A rational local energy for a quadratic-plus-quartic potential on the half-line

(a) A particle on the half-line x > 0, with ψ(0) = 0, has H = −d²/dx² + V with V = x⁴ − 2x² (ħ²/2m = 1). E₀ is its lowest energy. Bound E₀ by Barta's inequality, with a polynomial factor in the positive function, and by a trial state.
(b) As in (a), with V = 4x⁴ − 2x².

Bounds are rounded outwards (lower ones down, upper ones up). Gaps and percentages come from the rounded numbers as printed.

(a) Writing ψ = xf(x) makes f a radial function in 3 dimensions, with ∇²f = f″ + 2f′/x and weight x².

If f > 0 and U = Hf/f, the energy of any gf is ∫f²(g′² + Ug²) with the same weight, so E₀ ≥ inf U.

Take f = φ = e^(−x²/2). Then
  f′/φ = −x
  ∇²f/φ = x² − 3
  U = x⁴ − 3x² + 3
  U − 3/4 = x⁴ − 3x² + 9/4 = (x² − 3/2)² ≥ 0
so E₀ ≥ 3/4 = 0.75.

Take f = (1 + 5x²/8)φ with φ = e^(−7x²/8). Then
  f′/φ = −35x³/32 − x/2
  ∇²f/φ = 245x⁴/128 − 147x²/32 − 3/2
  U = (5x⁶/8 − 277x⁴/128 + 83x²/32 + 3/2)/(1 + 5x²/8)
  (5x² + 8)(U − 13/10) = 5x⁶ − 277x⁴/16 + 57x²/4 + 8/5 = 5x²(x² − 7/4)² + (3/16)(x² − 17/6)² + 91/960 ≥ 0
so E₀ ≥ 13/10 = 1.3.

Take f = (1 + 17x²/20 + 3x⁴/8)φ with φ = e^(−6x²/5). Then
  f′/φ = −9x⁵/10 − 27x³/50 − 7x/10
  ∇²f/φ = 54x⁶/25 − 1251x⁴/250 − 51x²/50 − 21/10
  U = (3x⁸/8 − 103x⁶/50 + 538x⁴/125 − 49x²/50 + 21/10)/(1 + 17x²/20 + 3x⁴/8)
  (15x⁴ + 34x² + 40)(U − 8/5) = 15x⁸ − 412x⁶/5 + 3704x⁴/25 − 468x²/5 + 20 = (x² − 1/2)²[15(x² − 337/150)² + 973/750] + 13x²/50 + 299/400 ≥ 0
so E₀ ≥ 8/5 = 1.6.

Upper bound. The mean energy of any trial state is at least E₀. The state f = e^(−ax²/2) has ⟨xⁿ⁺²⟩/⟨xⁿ⟩ = (n + 3)/(2a), and kinetic energy 3a/2. So ⟨H⟩ = 3a/2 + 15/(4a²) − 3/a, which has a minimum near a = 1.33, and a = 3/2 gives E₀ ≤ 9/4 + 5/3 − 2 = 23/12 < 1.917.

A more flexible state does better. Take f = (1 + x²)φ with φ = e^(−x²), so that f′/φ = −2x³. Averaging over the normalized φ², ⟨xⁿ⁺²⟩/⟨xⁿ⟩ = (n + 3)/4, so ⟨x²⟩ = 3/4, ⟨x⁴⟩ = 15/16, ⟨x⁶⟩ = 105/64 and ⟨x⁸⟩ = 945/256. Then
  norm = ⟨x⁴ + 2x² + 1⟩ = 15/16 + 3/2 + 1 = 55/16
  kinetic = ⟨4x⁶⟩ = 105/16
  potential = ⟨x⁸ − 3x⁴ − 2x²⟩ = 945/256 − 45/16 − 3/2 = −159/256
and E₀ ≤ (105/16 − 159/256)/(55/16) = 1521/880 < 1.729.

So 1.600 ≤ E₀ ≤ 1.729, a gap of 4.8% of the zero-point energy (2.71). Numerically (uncertified) E₀ ≈ 1.7130. On the same scale the lower bounds 0.750, 1.300 and 1.600 miss it by 36%, 15% and 4.2%, and the upper bounds 1.917 and 1.729 by 7.5% and 0.59%.

(b) Take f = φ = e^(−x²). Then
  f′/φ = −2x
  ∇²f/φ = 4x² − 6
  U = 4x⁴ − 6x² + 6
  U − 15/4 = 4x⁴ − 6x² + 9/4 = 4(x² − 3/4)² ≥ 0
so E₀ ≥ 15/4 = 3.75.

Take f = (1 + 3x²/4)φ with φ = e^(−3x²/2). Then
  f′/φ = −9x³/4 − 3x/2
  ∇²f/φ = 27x⁴/4 − 27x²/4 − 9/2
  U = (3x⁶ − 17x⁴/4 + 19x²/4 + 9/2)/(1 + 3x²/4)
  (3x² + 4)(U − 53/12) = 12x⁶ − 17x⁴ + 23x²/4 + 1/3 = 12x²(x² − 3/4)² + (x² − 1/2)² + 1/12 ≥ 0
so E₀ ≥ 53/12 > 4.416.

Take f = (1 + 6x²/5 + 3x⁴/5)φ with φ = e^(−61x²/30). Then
  f′/φ = −61x⁵/25 − 62x³/25 − 5x/3
  ∇²f/φ = 3721x⁶/375 − 2623x⁴/375 − 253x²/45 − 5
  U = (12x⁸/5 − 2371x⁶/375 + 3223x⁴/375 + 163x²/45 + 5)/(1 + 6x²/5 + 3x⁴/5)
  (3x⁴ + 6x² + 5)(U − 71/15) = 12x⁸ − 2371x⁶/75 + 2158x⁴/75 − 463x²/45 + 4/3 = (x² − 1)²[12(x² − 1/3)² + 17x²/45] + 2x⁶/225 + 44x⁴/225 ≥ 0
so E₀ ≥ 71/15 > 4.733.

Upper bound. The state f = e^(−ax²/2) has ⟨xⁿ⁺²⟩/⟨xⁿ⟩ = (n + 3)/(2a), and kinetic energy 3a/2. So ⟨H⟩ = 3a/2 + 15/a² − 3/a, which has a minimum near a = 2.47, and a = 5/2 gives E₀ ≤ 15/4 + 12/5 − 6/5 = 99/20 = 4.95.

A more flexible state does better. Take f = (1 + x²)φ with φ = e^(−7x²/4), so that f′/φ = −7x³/2 − 3x/2. Averaging over the normalized φ², ⟨xⁿ⁺²⟩/⟨xⁿ⟩ = (n + 3)/7, so ⟨x²⟩ = 3/7, ⟨x⁴⟩ = 15/49, ⟨x⁶⟩ = 15/49 and ⟨x⁸⟩ = 135/343. Then
  norm = ⟨x⁴ + 2x² + 1⟩ = 15/49 + 6/7 + 1 = 106/49
  kinetic = ⟨49x⁶/4 + 21x⁴/2 + 9x²/4⟩ = 15/4 + 45/14 + 27/28 = 111/14
  potential = ⟨4x⁸ + 6x⁶ − 2x²⟩ = 540/343 + 90/49 − 6/7 = 876/343
and E₀ ≤ (111/14 + 876/343)/(106/49) = 7191/1484 < 4.846.

So 4.733 ≤ E₀ ≤ 4.846, a gap of 2.2% of the zero-point energy (5.08). Numerically (uncertified) E₀ ≈ 4.8335. On the same scale the lower bounds 3.750, 4.416 and 4.733 miss it by 21%, 8.2% and 2.0%, and the upper bounds 4.950 and 4.846 by 2.3% and 0.25%.